Is there a gap in a qubit chain with the move 010 ↔ 100?

Each site of an infinite chain has the states |0⟩, |1⟩, and H = Σhᵢ, where hᵢ acts on 3 consecutive sites as P₁ + P₂, with orthogonal projectors on
P₁: |010⟩ − 2|100⟩
P₂: the span of |101⟩, |110⟩
Bound Δ, the infimum of the positive spectrum over all finite defects and domain walls between zero-energy states.

All bounds are rounded outwards (lower ones down, upper ones up). The percentage width comes from the printed bounds, as does the percentage after “at least”, which is rounded down.

The moves conserve the count N(1). Up to period 3, the repeating patterns on which no term acts are 0 and 1.

Upper bounds. H maps a finite defect in such patterns only to other shapes and positions of it, and any positive level among these is at least Δ (z is the Bloch phase per step, tried at ±1). A search of hundreds of defects for low levels gave these examples:
- …111 00110 111… and …111 010110 111… form a closed class, which stays in place. On it 5H = [[19,−2], [−2,26]]. Here the lowest level is (45 − √65)/10 ≤ 3.694.
- …111 00 111… and …111 010 111… form a closed class, which stays in place. On it 5H = [[9,−2], [−2,16]]. Here the lowest level is (25 − √65)/10 ≤ 1.694.
- …000 1 000… only hops, in steps of 1. On it 5H = 5 − 2z − 2z⁻¹. At z = 1 this is 1/5.

On 4 sites, h₁+h₂ splits the strings on which it acts into connected classes:
0010 0100 1000: [[1,−2,0], [−2,5,−2], [0,−2,4]]/5, eigenvalues 0, 3/5, 7/5
0101 1001: [[6,−2], [−2,4]]/5, characteristic polynomial 5x² − 10x + 4, eigenvalues (5 − √5)/5, (5 + √5)/5
0110 (and 2 more with this spectrum): 1
1010 1100: [[6,−2], [−2,9]]/5, eigenvalues 1, 2
1101: 2

On 5 sites, h₁+h₂+h₃ has these classes:
00010 00100 01000 10000: [[1,−2,0,0], [−2,5,−2,0], [0,−2,5,−2], [0,0,−2,4]]/5, characteristic polynomial x(x − 1)(25x² − 50x + 17), eigenvalues 0, (5 − 2√2)/5, 1, (5 + 2√2)/5
00101 01001 10001: [[6,−2,0], [−2,5,−2], [0,−2,4]]/5, eigenvalues 2/5, 1, 8/5
00110 (and 3 more with this spectrum): 1
01010 01100 10010 10100 11000: [[7,−2,−2,0,0], [−2,9,0,0,0], [−2,0,5,−2,0], [0,0,−2,10,−2], [0,0,0,−2,9]]/5, characteristic polynomial 625x⁵ − 5000x⁴ + 15400x³ − 22650x² + 15719x − 4030, eigenvalues 0.622, 1.30, 1.59, 2.08, …
01011 10011: [[6,−2], [−2,4]]/5, characteristic polynomial 5x² − 10x + 4, eigenvalues (5 − √5)/5, (5 + √5)/5
01101 (and 3 more with this spectrum): 2
10101 11001 (and 1 more with this spectrum): [[11,−2], [−2,9]]/5, characteristic polynomial 5x² − 20x + 19, eigenvalues (10 − √5)/5, (10 + √5)/5

A short certificate, checked exactly, is M = 0.45{h₁,h₂} + 0.55{h₂,h₃} + {h₁,h₃} + ΣᵢΣ_P aᵢ(P) Pᵢ ≥ 0, where h = ΣP:
projector | a₁, a₂, a₃ | 1 − Σa
P₁ | 0.2, 0.4, 0.21 | 0.19
P₂ | 0.1, 0.4, 0.31 | 0.19
The anticommutators have total weight 1 at each distance up to 2, as in H², and farther terms commute and have products ≥ 0. So the translates of M add up to at most H² − 0.19H, and Δ ≥ 0.19.

Lower bounds. Let εₘ be the least nonzero level of m consecutive terms with open ends. Terms more than 2 apart commute, so their products are ≥ 0, and ‖h‖ ≤ 1. Squaring the block and adding its translates, as Knabe did, then gives Δ ≥ (mεₘ − 2²)/(m − 2), which no length below makes positive. More flexibly, a semidefinite program makes Σᵢⱼhᵢhⱼ/(m − |i − j|) − γΣhᵢ/m + Y⊗1 − 1⊗Y ≥ 0 on the block, where Y acts on the excited states of m − 1 terms, within each class of strings that they connect. Over all translates Y cancels and only distant products are missing, so H² ≥ γH and Δ ≥ γ.
m | largest matrix | εₘ ≥ | in the class of | unknowns in Y | γ | seconds
3 | 5 | 2/5 | 00101 | 13 | 0.199999 | 0.04
4 | 9 | 0.3301 | 000101 | – | not run | 0.01
5 | 14 | 0.2920 | 0000101 | – | not run | 0.02
6 | 28 | 0.2687 | 00000101 | – | not run | 0.04
7 | 48 | 0.2533 | 000000101 | – | not run | 0.07
8 | 90 | 0.2426 | 0000000101 | – | not run | 0.1
9 | 165 | 0.2349 | 00000000101 | – | not run | 0.2

What mattered at m = 3. Each version of that inequality is limited by a worst block state (uncertified), whose products at distance 0, 1, … add up to about the best γ, in units of its energy. With Y = 0 it has 22, 50, 28% of its energy on successive terms, whereas Y forces equal shares.
version | % of its energy in the leading parts of h | products by distance | γ
Y = 0 | P₁: 72, P₂: 28 | 1.0000, −0.9000, ≈0 | 0.0999
full | P₁: 100 | 1.000, −0.800, ≈0 | 0.199999

So 0.199999 ≤ Δ ≤ 1/5, a width of under 0.001% of the upper bound. The level ε₉ exceeds Δ by at least 17%.